Weighted cluster bounds for the Hubbard model with exchange on the tetragonal lattice of chains at n = 1

Spin-½ electrons move on an infinite three-dimensional lattice. The bond vectors, in the lattice basis, are of two types:
  α (chains): (1,0,0), with t = 1, J = −1
  β (between chains): (0,1,0), (0,0,1), with t = 0.8, J = −0.64
Each site has six bonds.

  H = Σ_bonds [−t T_ij + J S_i·S_j] + Σ_sites (U/2) q_i²,

with T_ij = Σ_σ (c†_iσ c_jσ + h.c.), q_i = n_i − 1 and S_i the spin at i. Here U = 2. There is n = 1 electron per site, and e is the ground-state energy per site. How well do clusters of 2 to 8 sites bound e from below?

Bounds are rounded outwards (lower ones down, upper ones up), and levels are rounded down unless marked “about”. Gaps and percentages come from the printed numbers.

Single bonds. Sharing each site's terms equally among its bonds writes H as a sum of two-site operators h.
  α, 1 per cell: h = −T_12 − S_1·S_2 + (1/6)(q_1² + q_2²). Its covalent and even ionic singlets form [[0.75, −2], [−2, 1/3]]. With N = 0 to 4 electrons the lowest levels are 1/3, −5/6, 13/24 − (1/24)√2329 ≥ −1.4692, −5/6 and 1/3.
  β, 2 per cell: h = −0.8 T_12 − 0.64 S_1·S_2 + (1/6)(q_1² + q_2²). Its covalent and even ionic singlets form [[0.48, −1.6], [−1.6, 1/3]]. The levels are 1/3, −19/30, −1.1951, −19/30 and 1/3.
The minima add, so e ≥ −1.4692 + 2 × (−1.1951) = −3.8594.

Upper bounds come from trial states. Uncorrelated sites, filled at random so as to minimize just the on-site terms, have energy 0. A Hartree–Fock state with no appreciable local spins and about equal densities on all sites gives e ≤ −1.1474. Separate rods holding 2/3 of the bonds, in matrix-product states of bond dimension 50, give e ≤ −0.8484. A gap is the distance from a lower bound to −1.1474, relative to the energy 1.1474 gained over the uncorrelated sites.

Anderson's clusters. Averaging a ground state over the lattice's symmetries keeps its energy and gives equivalent terms equal means. So if a cluster operator h has the same total coefficient, for each type of term, as one cell of H, then e = ⟨h⟩, which is at least the lowest level λ of h over all sectors of particle number and Sᶻ. Particle–hole symmetry makes a chemical potential unnecessary. A cluster's means refer to the lowest state of h, or to a mixture if there are several. The table gives the lower bound on e when each total is shared equally, and when the shares are optimized. Sites are named by position, so 100 is the site at (1,0,0).
row | sites | shape | bonds | largest sector | equal weights | optimized | gap | seconds
(a) | 000 001 100 | path | 1α 1β | 9 | −2.9350 | −2.8415 | 148% | <0.1
(b) | 000 001 100 101 | 4-ring | 2α 2β | 36 | −2.2453 | −2.2453 | 96% | <0.1
(c) | 010 100 110 210 | star | 2α 1β | 36 | −2.8020 | −2.5928 | 126% | <0.1
(d) | 000 001 100 101 200 | 4-ring, one dangling site | 3α 2β | 100 | −2.4834 | −2.2401 | 95% | 0.2
(e) | 011 101 110 111 211 | star | 2α 2β | 100 | −2.1994 | −2.0127 | 75% | 0.1
(f) | 000 001 100 101 200 201 | two 4-rings | 4α 3β | 400 | −2.2400 | −2.2353 | 95% | 0.3
(g) | 011 101 110 111 112 211 | star | 2α 3β | 400 | −1.9586 | −1.7514 | 53% | 0.3
(h) | 000 001 010 011 100 101 110 | three 4-rings | 3α 6β | 1225 | −2.0083 | −1.9335 | 69% | 1
(i) | 011 101 110 111 112 121 211 | star | 2α 4β | 1225 | −1.8273 | −1.5972 | 39% | 0.9
(j) | 000 001 010 011 100 101 110 111 | six 4-rings | 4α 8β | 4900 | −1.9200 | −1.9200 | 67% | 1
(k) | 011 012 101 110 111 112 121 211 | 4-ring, four dangling sites | 3α 5β | 4900 | −1.9033 | −1.5901 | 39% | 14
With equal weights (d), (f), (h), (j) and (k) each lose to some smaller cluster. Optimized, (g) with 6 sites beats every equal-weight row. At equal size, optimized (e) beats (d), (g) beats (f), (i) beats (h) and (k) beats (j) despite having fewer bonds.

Number the sites as listed, from 1. Row (a) has bonds α 13, β 12. Its optimized weights round to
  h = −T_13 − 1.6 T_12 − S_1·S_3 − 1.28 S_1·S_2 + 0.8 q_1² + 0.31 q_2² − 0.11 q_3².
With 0, 1, 2, … electrons the lowest levels are about 1.00, −1.41, −2.841, −2.842, −2.841, −1.41, 1.00. The proved minimum gives e ≥ −2.8416. A separate certificate, not shown, has less rounded coefficients, and its own minimum over all particle numbers gives −2.8415.

Row (e) has bonds α 14 45, β 24 34. Its optimized weights round to
  h = −(T_14 + T_45)/2 − 1.6(T_24 + T_34)/2 − (S_1·S_4 + S_4·S_5)/2 − 1.28(S_2·S_4 + S_3·S_4)/2 − 0.08(q_1² + q_5²)/2 − 0.08(q_2² + q_3²)/2 + 1.16 q_4².
The levels are about 1.00, −1.02, −2.013, −2.012, −2.013, −2.013, −2.013, −2.012, −2.013, −1.02, 1.00. The proved minimum gives e ≥ −2.0130. A separate certificate with less rounded coefficients gives −2.0127.

Row (g) has bonds α 14 46, β 24 34 45. Its optimized weights round to
  h = −(T_14 + T_46)/2 − 1.6(T_24 + T_34 + T_45)/3 − (S_1·S_4 + S_4·S_6)/2 − 1.28(S_2·S_4 + S_3·S_4 + S_4·S_5)/3 − 0.11(q_1² + q_6²)/2 − 0.07(q_2² + q_3² + q_5²)/3 + 1.18 q_4².
The levels are about 1.00, −0.88, −1.753, −1.748, −1.753, −1.750, −1.753, −1.750, −1.753, −1.748, −1.753, −0.88, 1.00. The proved minimum gives e ≥ −1.7529. A separate certificate with less rounded coefficients gives −1.7514.

Row (i) has bonds α 14 47, β 24 34 45 46. In its certificate, h is the sum over rows of the coefficient times the average of the operators.
operators | equal share | mean at equal shares (uncertified) | optimized coefficient, rounded
q_i², total 1:
  q_1², q_7² | 2/7 | 0.23 | −0.05
  q_2², q_3², q_5², q_6² | 4/7 | 0.17 | −0.13
  q_4² | 1/7 | 0.50 | 1.18
The terms that leave no choice add −(T_14 + T_47)/2 − 1.6(T_24 + T_34 + T_45 + T_46)/4 − (S_1·S_4 + S_4·S_7)/2 − 1.28(S_2·S_4 + S_3·S_4 + S_4·S_5 + S_4·S_6)/4.
The levels are about 1.00, −0.80, −1.595, −1.595, −1.596, −1.595, −1.596, −1.598, −1.596, −1.595, −1.596, −1.595, −1.595, −0.80, 1.00. The proved minimum gives e ≥ −1.5977. A separate certificate with less rounded coefficients gives −1.5972. Equal weights let ⟨q_4²⟩ exceed ⟨q_2²⟩ by 0.33, and the optimum brings both to about 0.36.

Reweighting (i) gains 0.2301, or 34% of its gap at equal weights.

The gap 0.4498 of (i) splits among the terms of H by the difference of their uncertified means:
term | coefficient per site | mean in the bound | in the best trial state | part of the gap
T_ij on α bonds | −1 | 0.8096 | 0.7546 | 0.055
T_ij on β bonds | −1.6 | 0.7145 | 0.6202 | 0.151
q_i² | 1 | 0.3591 | 0.5000 | 0.141
S_i·S_j on α bonds | −1 | −0.0056 | −0.0534 | 0.048
S_i·S_j on β bonds | −1.28 | 0.0072 | −0.0361 | 0.055

Result: −1.5901 ≤ e ≤ −1.1474, a gap of 39%. The lower bound comes from row (k), by a separate certificate that is not shown.